Temple and Schur bounds for Fe₂Ni₂ as an open chain of 4

Sites 1, 4 are Fe³⁺ (s = 5/2); sites 2, 3 are Ni²⁺ (s = 1). H = Σ J Sᵢ·Sⱼ over 3 bonds (model values, cm⁻¹):
J = 45 on 3–4
J = 40 on 1–2
J = 12 on 2–3
Bound E(S), the lowest energy of total spin S, and find the ground state's spin.

Bounds are rounded outwards (lower ones down, upper ones up), and the squared elements w and the terms of Schur's sum are rounded up. Errors and differences come from the printed numbers.

With S(…) summing spins, H is H₀ = 40 S₁·S₂ + 45 S₃·S₄ plus V = 12 S₂·S₃. If S(1,2) and S(3,4) have spins a and b, H₀ has Kambe's levels ε = 20 a(a+1) + 22.5 b(b+1) − 456.875. Also 12 S₂·S₃ ≥ −12×1×(1 + 1) = −24.

By Weyl, a sector's nth level is at least its nth ε − 24; ρ is this bound for n = 2. Its first Kambe state has ⟨H⟩ = η ≥ E, where each bond of V adds J × projection factors × the dot product of the groups it joins. V's squared elements w to other states follow from 6j symbols, and only nonzero ones are listed. Temple gives E ≥ η − Σw/(ρ − η) if η < ρ. The Schur complement gives E ≥ L if L < ρ and Σ w/(ε − 24 − L) ≤ η − L.

S = 0, 3 multiplets: (a, b) = (3/2, 3/2) at ε = −297.5, (5/2, 5/2) at −85, (7/2, 7/2) at 212.5.
  η = −297.5 + 12×(−2/5)×(−2/5)×(−15/4) = −304.7, and ρ = −109.
  To (5/2, 5/2) at −85: w = 12²×98/75 = 188.16
  Temple: E ≥ −304.7 − 188.16/195.7 ≥ −305.662.
  Schur: L = −305.657 works, as 188.16/196.657 ≤ 0.9568 ≤ 0.957.

S = 1, 7 multiplets: (a, b) = (3/2, 3/2) at ε = −297.5, (5/2, 3/2) at −197.5, (3/2, 5/2) at −185, (5/2, 5/2) at −85, …
  η = −297.5 + 12×(−2/5)×(−2/5)×(−11/4) = −302.78, and ρ = −221.5.
  To (5/2, 3/2) at −197.5: w = 12²×84/625 < 19.354
  To (3/2, 5/2) at −185: w = 12²×84/625 < 19.354
  To (5/2, 5/2) at −85: w = 12²×686/625 < 158.06
  Temple: E ≥ −302.78 − 196.768/81.28 ≥ −305.201.
  Schur: L = −304.029 works, as 19.354/82.529 + 19.354/95.029 + 158.06/195.029 ≤ 0.23452 + 0.20367 + 0.81045 = 1.24864 ≤ 1.249.

S = 2, 9 multiplets: (a, b) = (3/2, 3/2) at ε = −297.5, (5/2, 3/2) at −197.5, (3/2, 5/2) at −185, (5/2, 5/2) at −85, …
  η = −297.5 + 12×(−2/5)×(−2/5)×(−3/4) = −298.94, and ρ = −221.5.
  To (5/2, 3/2) at −197.5: w = 12²×196/625 < 45.16
  To (3/2, 5/2) at −185: w = 12²×196/625 < 45.16
  To (5/2, 5/2) at −85: w = 12²×1372/1875 < 105.4
  Temple: E ≥ −298.94 − 195.72/77.44 ≥ −301.468.
  Schur: L = −300.555 works, as 45.16/79.055 + 45.16/91.555 + 105.4/191.555 ≤ 0.5713 + 0.4933 + 0.5503 = 1.6149 ≤ 1.615.

S = 3, 9 multiplets: (a, b) = (3/2, 3/2) at ε = −297.5, (5/2, 3/2) at −197.5, (3/2, 5/2) at −185, (5/2, 5/2) at −85, …
  η = −297.5 + 12×(−2/5)×(−2/5)×(9/4) = −293.18, and ρ = −221.5.
  To (5/2, 3/2) at −197.5: w = 12²×224/625 < 51.61
  To (3/2, 5/2) at −185: w = 12²×224/625 < 51.61
  To (5/2, 5/2) at −85: w = 12²×196/625 < 45.159
  Temple: E ≥ −293.18 − 148.379/71.68 ≥ −295.251.
  Schur: L = −294.73 works, as 51.61/73.23 + 51.61/85.73 + 45.159/185.73 ≤ 0.70477 + 0.60201 + 0.24315 = 1.54993 ≤ 1.55.

Diagonalization certifies −305.55921 ≤ E(0) ≤ −305.55920. Errors from that upper end, relative to η − E ≈ −304.7 + 305.5592 = 0.8592, with Schur and Ritz keeping the lowest Kambe states exactly:
  Weyl: ≥ −321.5 (1855%)
  Temple: ≥ −305.662 (12%)
  1 state: ≥ −305.657 (11%), ≤ −304.7 (100%)
  2 states: ≥ −305.55922 (<0.01%), ≤ −305.55844 (0.088%)
Second-order perturbation theory, −304.7 − 188.16/212.5 ≈ −305.585, is too low by 3.0% of η − E.

For other spins Weyl gives E(4) ≥ −221.5 from (5/2, 3/2), E(5) ≥ −109 from (5/2, 5/2), E(6) ≥ 31 from (7/2, 5/2), and no less for the rest. So S = 0 is lowest, by between −304.029 + 305.5592 = 1.5302 and −302.78 + 305.55921 = 2.77921 cm⁻¹.